Thermal correlation of the spin-½ XXZ model on the chain at T = 6

The infinite chain has a site at each integer. Bonds join sites that differ by 1. Each site has Pauli matrices X, Y, Z, and H is the sum of XᵢXⱼ + YᵢYⱼ + 3 ZᵢZⱼ over bonds. Bound ⟨Z₁Z₂⟩, where spin 1 is on the site at 0 and spin 2 is on the site at 1, in any equilibrium state at temperature T = 6 that has all of H's symmetries.

Bounds are rounded outwards (lower ones down, upper ones up), unless marked "about". Gaps come from the printed numbers.

In equilibrium no local operator a can lower the free energy, which gives the energy–entropy balance ⟨a†[H,a]⟩/T ≥ ⟨a†a⟩ ln(⟨a†a⟩/⟨aa†⟩). The right side is convex, and so at least its tangent (1 + t)⟨a†a⟩ − c⟨aa†⟩ whenever c ≥ eᵗ.

Let spins 3 and 4 be those at positions −1 and 2. Then [H, X₁] = −2iZ₁Y₂ − 2iZ₁Y₃ + 6iY₁Z₂ + 6iY₁Z₃ and [H, Z₁] = −2iY₁X₂ − 2iY₁X₃ + 2iX₁Y₂ + 2iX₁Y₃, and so on. Symmetry, with complex conjugation, reduces the averages needed below to m₁ = ⟨Z₁Z₂⟩, m₂ = ⟨X₁X₂⟩, m₃ = ⟨X₂X₃⟩ and m₄ = ⟨Z₂Z₃⟩. Each inequality is scaled to whole numbers.

For a lower bound:
a = X₂ + X₁ + iY₁Z₂ + iZ₁Y₂ has ⟨a†a⟩ = 4 − 4m₁ + 8m₂, ⟨aa†⟩ = 4 + 4m₁ and ⟨a†[H,a]⟩ = 16 − 40m₁ + 16m₂ − 16m₃ + 24m₄, and with t = 2, c = 15/2 gives 31 + 53m₁ − 32m₂ − 4m₃ + 6m₄ ≥ 0.
a = X₂ − X₁ − iY₁Z₂ + iZ₁Y₂ has ⟨a†a⟩ = 4 − 4m₁ − 8m₂, ⟨aa†⟩ = 4 + 4m₁ and ⟨a†[H,a]⟩ = 32 − 56m₁ − 80m₂ + 16m₃ + 24m₄, and with t = 2, c = 15/2 gives 35 + 49m₁ + 16m₂ + 4m₃ + 6m₄ ≥ 0.
The positive operator (1 − X₂X₃)(1 − Y₂Y₃) gives 1 − 2m₃ − m₄ ≥ 0.
Added with weights 1, 2, 2, these make 103 + 151m₁ + 16m₄ ≥ 0. As no m exceeds 1 in size, m₁ ≥ −119/151, about −0.788.

For an upper bound:
a = X₁X₂ + Y₁Y₂ has ⟨a†a⟩ = 2 − 2m₁, ⟨aa†⟩ = 2 − 2m₁ and ⟨a†[H,a]⟩ = −24m₁ − 8m₂ + 24m₄, and with t = 0, c = 1 gives −3m₁ − m₂ + 3m₄ ≥ 0.
a = X₂ + X₁ − iY₁Z₂ − iZ₁Y₂ has ⟨a†a⟩ = 4 + 4m₁, ⟨aa†⟩ = 4 − 4m₁ + 8m₂ and ⟨a†[H,a]⟩ = −16 − 40m₁ − 16m₂ − 24m₄, and with t = 0, c = 1 gives −2 − 11m₁ + 4m₂ − 3m₄ ≥ 0.
a = X₂ − X₁ + iY₁Z₂ − iZ₁Y₂ has ⟨a†a⟩ = 4 + 4m₁, ⟨aa†⟩ = 4 − 4m₁ − 8m₂ and ⟨a†[H,a]⟩ = −32 − 56m₁ − 16m₂ − 24m₄, and with t = −1/2, c = 5/8 gives −29 − 83m₁ − 46m₂ − 24m₄ ≥ 0.
Added with weights 24, 17, 1, these make −63 − 342m₁ − 2m₂ − 3m₄ ≥ 0. As no m exceeds 1 in size, m₁ ≤ −29/171, about −0.170.

Imposing this for every a on k connected sites, at 12 equally spaced t up to ±1.375, with stationarity and positive density matrices on k + 1 sites, is a semidefinite program. Gaps are relative to the size of a 14-site cluster's uncertified −0.46.
k | shapes of k sites | unknown averages | m₁ ≥ | m₁ ≤ | gap | time
1 | 1 | 2 | −1.000 | 0.147 | 249% | 0.09 s
2 | 1 | 4 | −0.886 | −0.183 | 153% | 0.1 s
3 | 1 | 15 | −0.776 | −0.296 | 104% | 0.4 s
4 | 1 | 37 | −0.640 | −0.369 | 59% | 10 s
The short lower bound above beats the row k = 2, whose grid lacks its t = 2.

At k = 4, the range is [−0.949, 1.000] without the balance inequalities, [−0.917, −0.369] with only the negative t, [−0.640, −0.256] with only the positive t, and [−0.714, −0.361] with four t up to ±1.125. Leaving out stationarity gives [−0.640, −0.361]. At other temperatures, with the t spaced to suit, it is [−0.129, −0.122] at T = 24, [−0.285, −0.225] at T = 12, [−0.910, −0.464] at T = 3 and [−0.915, −0.500] at T = 3/2.